Binary alloy on the hcp lattice, with V₁, V₁′, V₃ and V₄

The infinite hcp lattice consists of the integer points (x, y, z) with x − y ≡ 0 mod 3 for even z and x − y ≡ 1 mod 3 for odd z, with metric R² = x² + xy + y² + 2z². Each site has an occupation n = 0 or 1, and H = Σ V nᵢnⱼ, counting each pair once, with couplings labelled by symmetry class. A solute atom has n = 1, and a host atom n = 0.

class | R² | example | pairs per site
1 | 3 | (0,0,0) to (1,1,0), Δz = 0 | 3
1′ | 3 | (0,0,0) to (1,0,1), Δz = ±1 | 3
3 | 8 | (0,0,0) to (0,0,2) | 1
4 | 9 | (0,0,0) to (2,1,1), Δz = ±1 | 6

Bound the least energy per site E₀ at each concentration θ from 0 to 1/2, for (V₁, V₁′, V₃, V₄) = (10, 7, −1, 1), (−6, 5, 7, 1), (6, 4, −3, 1), (3, −2, 2, −1), (3, 3, −1, −1), (6, 5, 1, 1) and (4, 4, 3, 4).

With spatial averages θ = ⟨n⟩ and P = ⟨nᵢnⱼ⟩, the energy per site is E = 3V₁P₁ + 3V₁′P₁′ + V₃P₃ + 6V₄P₄. An inequality that holds in every state of a small cluster can be averaged over all the cluster's symmetry images. That makes it a linear constraint on these moments in any configuration, periodic or not. Below, a, b, c, … are the values on a cluster's sites, in order, and brackets give the classes of their pairs. Coexisting domains of two structures attain the chord between their points (θ, E). Kanamori's method proves a chord to be E₀ by writing E minus the chord as a sum of nonnegative terms.

For (10, 7, −1, 1), E = 30P₁ + 21P₁′ − P₃ + 6P₄. A search of periodic cells suggests these structures, with moments (θ, P₁, P₁′, P₃, P₄):
I: the pure host; (0, 0, 0, 0, 0); E = 0
II: solute atoms only at (0,0,0), (0,2,1), with periods (0,0,2), (2,2,0), (−2,4,0) (8-site cell, D0₁₉ order); (1/4, 0, 0, 1/4, 0); E = −1/4
III: solute atoms only where x ≡ 0 mod 3 (6-site cell, space group Cmcm); (1/3, 0, 1/9, 1/3, 1/9); E = 8/3
IV: solute atoms only where x + y ≡ 0 mod 2 (4-site cell, B19 order); (1/2, 1/6, 1/6, 1/2, 1/6); E = 9

On the pair a (0,0,0), b (0,0,2) [in class 3], L₁ = ⟨b(1−a)⟩ = θ − P₃ ≥ 0.
Chord I–II is exact, as E + θ = L₁ + 30P₁ + 21P₁′ + 6P₄ ≥ 0.
On the tetrahedron a (0,0,0), b (1,1,0), c (−1,2,0), d (0,−1,1) [ab, ac, bc in class 1; ad in 1′; bd, cd in 4], the integer N = a+b+c+d has ⟨N⟩ = 4θ and ⟨N²⟩ = 4θ + 6P₁ + 2P₁′ + 4P₄, so (N−1)(N−2) ≥ 0 gives L₂ = 1 − 4θ + 3P₁ + P₁′ + 2P₄ ≥ 0.
On the regular tetrahedron a (2,−1,0), b (0,0,0), c (1,1,0), d (1,0,1) [ab, ac, bc in 1; ad, bd, cd in 1′], N = a+b+c+d has ⟨N⟩ = 4θ and ⟨N²⟩ = 4θ + 6P₁ + 6P₁′, so (N−1)(N−2) ≥ 0 gives L₃ = 1 − 4θ + 3P₁ + 3P₁′ ≥ 0.
Chord II–III is exact, as E − (35θ − 9) = L₁ + 3L₂ + 6L₃ + 3P₁ ≥ 0.
On (0,0,0), (1,1,0), (−1,2,0) [all pairs in class 1], (a+b+c−1)(a+b+c−2) ≥ 0 gives L₄ = 1 − 3θ + 3P₁ ≥ 0.
Chord III–IV is exact, as E − (38θ − 10) = L₁ + 3L₂ + 6L₃ + L₄ ≥ 0.

The formation energies E − 56θ are −57/4 (II), −16 (III) and −19 (IV). A linear program at fixed θ also bounds E₀, starting from the range that the one-site moment leaves each term alone (Fréchet's inequalities). The table gives its bound at the θ of II, III and IV as larger clusters are admitted, and the worst gap there, relative to the 5 by which IV beats a random arrangement with the same θ, which has E = 14.

θ | 1/4 | 1/3 | 1/2 | gap
each term alone (Fréchet) | −1/4 | −1/3 | −1/2 | 190%
plus L on ≤ 3 sites | −1/4 | −1/3 | 9/2 | 90%
plus L on ≤ 4 sites | −1/4 | 8/3 | 9 | 0

For (−6, 5, 7, 1), E = −18P₁ + 15P₁′ + 7P₃ + 6P₄. The candidates are:
I: θ = 0, E = 0
V: solute atoms only where z ≡ 0 mod 3 (6-site cell, space group P6₃/mmc); (1/3, 1/3, 0, 0, 0); E = −6
VI: solute atoms only where z ≡ 1 mod 2 (2-site cell, space group P-6m2); (1/2, 1/2, 0, 1/2, 0); E = −11/2

On (0,0,0), (1,1,0) [in class 1], L₅ = ⟨a(1−b)⟩ = θ − P₁ ≥ 0.
Chord I–V is exact, as E + 18θ = 18L₅ + 15P₁′ + 7P₃ + 6P₄ ≥ 0.
On (0,0,0), (1,1,0), (0,−1,1) [ab in 1; ac in 1′; bc in 4], (a−b+c)(a−b+c−1) ≥ 0 gives L₆ = θ − P₁ + P₁′ − P₄ ≥ 0.
On (0,0,0), (2,1,1), (0,0,2) [ac in 3; ab, bc in 4], (a+b+c−1)(a+b+c−2) ≥ 0 gives L₇ = 1 − 3θ + P₃ + 2P₄ ≥ 0.
Chord V–VI is exact, as E − (3θ − 7) = 10L₅ + 8L₆ + 7L₇ + 7P₁′ ≥ 0.
The formation energies E − 10θ are −28/3 (V) and −21/2 (VI). At θ = 1/2 the linear program's bound, with Fréchet's inequalities always kept, drops from −11/2 to −15/2 without L₆ and −9 without L₇. No other single L matters there.

For (6, 4, −3, 1), E = 18P₁ + 12P₁′ − 3P₃ + 6P₄. The candidates are:
I: θ = 0, E = 0
II: θ = 1/4, E = −3/4
IV: θ = 1/2, E = 9/2

Chord I–II is exact, as E + 3θ = 3L₁ + 18P₁ + 12P₁′ + 6P₄ ≥ 0.
Chord II–IV is exact, as E − (21θ − 6) = 3L₁ + 3L₂ + 3L₃ ≥ 0.
The formation energies E − 33θ are −9 (II) and −12 (IV). At θ = 1/2 the linear program's bound drops from 9/2 to 7/2 without L₂ and 3 without L₃. No other single L matters there.

For (3, −2, 2, −1), E = 9P₁ − 6P₁′ + 2P₃ − 6P₄. The candidates are:
I: θ = 0, E = 0
VII: solute atoms only where y + z ≡ 0 mod 3 (6-site cell, space group C2/c); (1/3, 0, 1/9, 0, 1/9); E = −4/3
VIII: host atoms only where x + z ≡ 0 mod 3 (6-site cell, space group C2/c); (2/3, 1/3, 4/9, 1/3, 4/9); E = −5/3

On the triangular bipyramid a (1,0,−1), b (2,−1,0), c (0,0,0), d (1,1,0), e (1,0,1) [bc, bd, cd in 1; ab, ac, ad, be, ce, de in 1′; ae in 3], N = b+c+d−a−e has ⟨N⟩ = θ and ⟨N²⟩ = 5θ + 6P₁ − 12P₁′ + 2P₃, so N(N−1) ≥ 0 gives L₈ = 2θ + 3P₁ − 6P₁′ + P₃ ≥ 0.
On a (1,0,−1), b (1,1,0), c (2,2,0), d (0,3,0), e (1,0,1) [bc, bd, cd in 1; ab, be in 1′; ae in 3; ac, ad, ce, de in 4], N = b+c+d−a−e has ⟨N⟩ = θ and ⟨N²⟩ = 5θ + 6P₁ − 4P₁′ + 2P₃ − 8P₄, so N(N−1) ≥ 0 gives L₉ = 2θ + 3P₁ − 2P₁′ + P₃ − 4P₄ ≥ 0.
Chord I–VII is exact, as E + 4θ = (1/2)L₈ + (3/2)L₉ + 3P₁ ≥ 0.
Chord VII–VIII is exact, as E − (−θ − 1) = L₄ + (1/2)L₈ + (3/2)L₉ ≥ 0.
At θ = 1/3 the linear program's bound drops from −4/3 to −2 without L₈ and −8/3 without L₉. No other single L matters there.

For (3, 3, −1, −1), E = 9P₁ + 9P₁′ − P₃ − 6P₄. The candidates are:
I: θ = 0, E = 0
IX: solute atoms only where 4x − y ≡ 0, 7 mod 18 (12-site cell, space group P2₁/m); (1/6, 0, 0, 1/6, 1/12); E = −2/3
X: solute atoms only where y + 2z ≡ 0 mod 4 (8-site cell, space group Pmmn); (1/4, 0, 0, 1/4, 1/12); E = −3/4
XI: solute atoms only where x − y ≡ 0, 4 mod 9 (6-site cell, space group Cmcm); (1/3, 1/9, 0, 1/3, 2/9); E = −2/3
XII: solute atoms only where y + 2z ≡ 0, 1 mod 4 (8-site cell, space group Pnma); (1/2, 1/6, 1/6, 1/2, 1/3); E = 1/2

On (0,0,0), (−1,2,0), (2,1,1) [ab in 1; ac, bc in 4], (a+b−c)(a+b−c−1) ≥ 0 gives L₁₀ = θ + P₁ − 2P₄ ≥ 0.
Chord I–IX is exact, as E + 4θ = L₁ + 3L₁₀ + 6P₁ + 9P₁′ ≥ 0.
On a (0,0,0), b (1,1,0), c (−1,2,0), d (0,3,0), e (1,0,1), f (−1,1,1), g (2,1,1), k (0,2,1), add these lines, whose means follow the arrows:
  6(d + g) − 2(a + b + c + e + f + k) → 0
  8(ac + ef) + 3(cd + eg) + 2(ab + bc + ek + fk) → 30P₁
  8af + 5(ae + cf) + 2(be + bk + ck) → 24P₁′
  −6(ag + cg + de + df) → −24P₄
  2(ak + bf + ce) − 6dg → 0, in a further class 2, with R² = 6
Over 2⁸ states the least sum is −2, so L₁₁ = 1 + 15P₁ + 12P₁′ − 12P₄ ≥ 0.
Chord IX–X is exact, as E − (−θ − 1/2) = L₁ + (1/2)L₁₁ + (3/2)P₁ + 3P₁′ ≥ 0.
Chord X–XI is exact, as E − (θ − 1) = L₁ + (1/2)L₃ + (1/2)L₁₁ + (3/2)P₁′ ≥ 0.
On a cluster of 8 sites, optimized weights (not listed), checked on all 2⁸ states, give L₁₂ = 1 − 3θ + 2P₁ + 3P₁′ − P₄ ≥ 0.
Chord XI–XII is exact, as E − (7θ − 3) = L₁ + L₃ + 2L₁₀ + 2L₁₂ ≥ 0.
The formation energies E − 11θ are −5/2 (IX), −7/2 (X), −13/3 (XI) and −5 (XII). At θ = 1/2 the linear program's bound drops from 1/2 to 2/7 without L₁₀ and 3/10 without L₁₂. No other single L matters there.

For (6, 5, 1, 1), E = 18P₁ + 15P₁′ + P₃ + 6P₄. The candidates are:
I: θ = 0, E = 0
XIII: solute atoms only where 2x − z ≡ 1 mod 6 (6-site cell, space group R32); (1/6, 0, 0, 0, 0); E = 0
II: θ = 1/4, E = 1/4
XIV: solute atoms only at (0,2,−1), (0,0,0), (1,0,1), (0,2,1), (3,0,2), (1,0,3), with periods (2,2,0), (−2,4,0), (1,1,4) (16-site cell, space group Fdd2); (3/8, 1/12, 1/12, 1/8, 1/12); E = 27/8
IV: θ = 1/2, E = 7

Chord I–XIII is exact, as E = 18P₁ + 15P₁′ + P₃ + 6P₄ ≥ 0.
On a (2,−1,0), b (0,0,0), c (1,1,0), d (−1,2,0), e (0,−1,1), f (1,0,1), g (−1,1,1), k (2,1,1), l (0,2,1), m (0,0,2), o (1,1,2), add:
  −(e + k) − 2(a + b + c + d + f) → −12θ
  2(ab + ac + bc + bd + cd + fg + fl) + ef + eg + fk + gl + kl + mo → 20P₁
  2(af + be + bf + bg + cf + ck + cl + dg + dl + em + ko) → 22P₁′
  2(bm + co) → 4P₃
  2(ag + al) + bk + ce + de + dk → 8P₄
  2df + ae + ak − 2(go + lm) → 0, in class 2
  2ad − (el + gk) → 0, in a further class 4′, with R² = 9
Over 2¹¹ states the least sum is −2, so L₁₃ = 1 − 6θ + 10P₁ + 11P₁′ + 2P₃ + 4P₄ ≥ 0.
Chord XIII–II is exact, as E − (3θ − 1/2) = (1/2)L₁₃ + 13P₁ + (19/2)P₁′ + 4P₄ ≥ 0.
On the sites of L₈, N = a+b+c+d+e has ⟨N⟩ = 5θ and ⟨N²⟩ = 5θ + 6P₁ + 12P₁′ + 2P₃, so (N−1)(N−2) ≥ 0 gives L₁₄ = 1 − 5θ + 3P₁ + 6P₁′ + P₃ ≥ 0.
Chord II–XIV is exact, as E − (25θ − 6) = 3L₂ + 2L₃ + L₁₄ ≥ 0.
On a (0,0,0), b (1,1,0), c (−1,2,0), d (0,3,0), e (0,−1,1), f (1,0,1), g (−1,1,1), k (2,1,1), l (0,2,1), m (−2,3,1), o (0,0,2), p (1,1,2), r (−1,2,2), s (0,3,2), add:
  −(k + m) − 3e − 5(a + b + c + d + o + p + r + s) − 7l − 8(f + g) → −68θ
  4(fg + fl + gl) + 3(ab + ac + bc + op + or + pr) + bd + cd + ef + eg + ps + rs → 36P₁
  3(dl + ls) + ae + af + ag + bf + bk + bl + cg + cl + cm + eo + fo + fp + go + gr + kp + lp + lr + mr → 24P₁′
  3ds + ao → 4P₃
  3(df + dg + fs + gs) + ak + am + be + bm + ce + ck + ep + er + ko + kr + mo + mp → 24P₄
  bg + cf + fr + gp − (dk + dm + ks + ms) → 0, in class 2
  ad + os − (fm + gk) → 0, in class 4′
Over 2¹⁴ states the least sum is −18, so L₁₅ = 9 − 34θ + 18P₁ + 12P₁′ + 2P₃ + 12P₄ ≥ 0.
Chord XIV–IV is exact, as E − (29θ − 15/2) = 3L₃ + (1/2)L₁₅ ≥ 0.
The formation energies E − 40θ are −20/3 (XIII), −39/4 (II), −93/8 (XIV) and −13 (IV). At θ = 1/2 the linear program's bound drops from 7 to 53/8 without L₃ and 13/2 without L₁₅. No other single L matters there.

For (4, 4, 3, 4), E = 12P₁ + 12P₁′ + 3P₃ + 24P₄. The candidates are:
I: θ = 0, E = 0
XIII: θ = 1/6, E = 0
II: θ = 1/4, E = 3/4
XV: solute atoms only where 2x − z ≡ 1, 3 mod 6 (6-site cell, space group R32); (1/3, 1/6, 0, 1/6, 0); E = 5/2
VI: θ = 1/2, E = 15/2

Chord I–XIII is exact, as E = 12P₁ + 12P₁′ + 3P₃ + 24P₄ ≥ 0.
On a (1,0,−1), b (−1,1,−1), c (2,1,−1), d (0,2,−1), e (2,−1,0), f (0,0,0), g (3,0,0), k (1,1,0), l (−1,2,0), m (2,2,0), o (0,3,0), p (1,0,1), r (−1,1,1), s (2,1,1), t (0,2,1), add:
  −(e + f + l + o) − 2(a + b + c + d + p + r + s + t) − 4k → −24θ
  2(ab + ac + ad + bd + cd + fk + kl + pr + ps + pt + rt + st) + eg + ek + fl + gk + gm + km + ko + mo → 32P₁
  2(af + ak + bf + bl + ck + dk + dl + fp + fr + kp + ks + kt + lr + lt) + ae + do + ep + ot → 32P₁′
  3(ap + dt) + 2cs → 8P₃
  2(am + cf + cl + dg + fs + gt + ls + mp) + ao + be + bo + de + er + et + op + or → 24P₄
  2(bk + kr) − (al + df + ft + lp) → 0, in class 2
  2(bc + rs) − 2(fg + lm) → 0, in class 4′
Over 2¹⁵ states the least sum is −4, so L₁₆ = 1 − 6θ + 8P₁ + 8P₁′ + 2P₃ + 6P₄ ≥ 0.
Chord XIII–II is exact, as E − (9θ − 3/2) = (3/2)L₁₆ + 15P₄ ≥ 0.
On the sites of L₉, N = a+b+c+d+e has ⟨N⟩ = 5θ and ⟨N²⟩ = 5θ + 6P₁ + 4P₁′ + 2P₃ + 8P₄, so (N−1)(N−2) ≥ 0 gives L₁₇ = 1 − 5θ + 3P₁ + 2P₁′ + P₃ + 4P₄ ≥ 0.
On a (2,−1,0), b (0,0,0), c (3,0,0), d (−1,2,0), e (2,2,0), f (0,3,0), g (3,−1,1), k (1,0,1), l (−1,1,1), m (2,1,1), o (0,2,1), p (1,3,1), add:
  −2(a + b + c + d + e + f + g + k + l + m + o + p) → −24θ
  ab + ac + bd + ce + df + ef + gk + gm + kl + lo + mp + op → 12P₁
  ag + ak + bk + bl + cg + cm + dl + do + em + ep + fo + fp → 12P₁′
  al + ao + bg + bm + co + cp + dm + dp + eg + ek + fk + fl → 12P₄
Over 2¹² states the least sum is −6, so L₁₈ = 1 − 4θ + 2P₁ + 2P₁′ + 2P₄ ≥ 0.
Chord II–XV is exact, as E − (21θ − 9/2) = (3/4)L₁₄ + (9/4)L₁₇ + (3/2)L₁₈ + 12P₄ ≥ 0.
On the tetrahedron a (1,0,−1), b (2,2,0), c (0,3,0), d (1,0,1) [bc in 1; ad in 3; ab, ac, bd, cd in 4], N = a+b+c+d has ⟨N⟩ = 4θ and ⟨N²⟩ = 4θ + 2P₁ + 2P₃ + 8P₄, so (N−1)(N−2) ≥ 0 gives L₁₉ = 1 − 4θ + P₁ + P₃ + 4P₄ ≥ 0.
Chord XV–VI is exact, as E − (30θ − 15/2) = (9/2)L₁₈ + 3L₁₉ + 3P₁′ + 3P₄ ≥ 0.
The formation energies E − 51θ are −17/2 (XIII), −12 (II), −29/2 (XV) and −18 (VI). At θ = 1/2 the linear program's bound drops from 15/2 to 67/10 without L₁₈. No other single L matters there.

The searches whose results were kept took 2 s.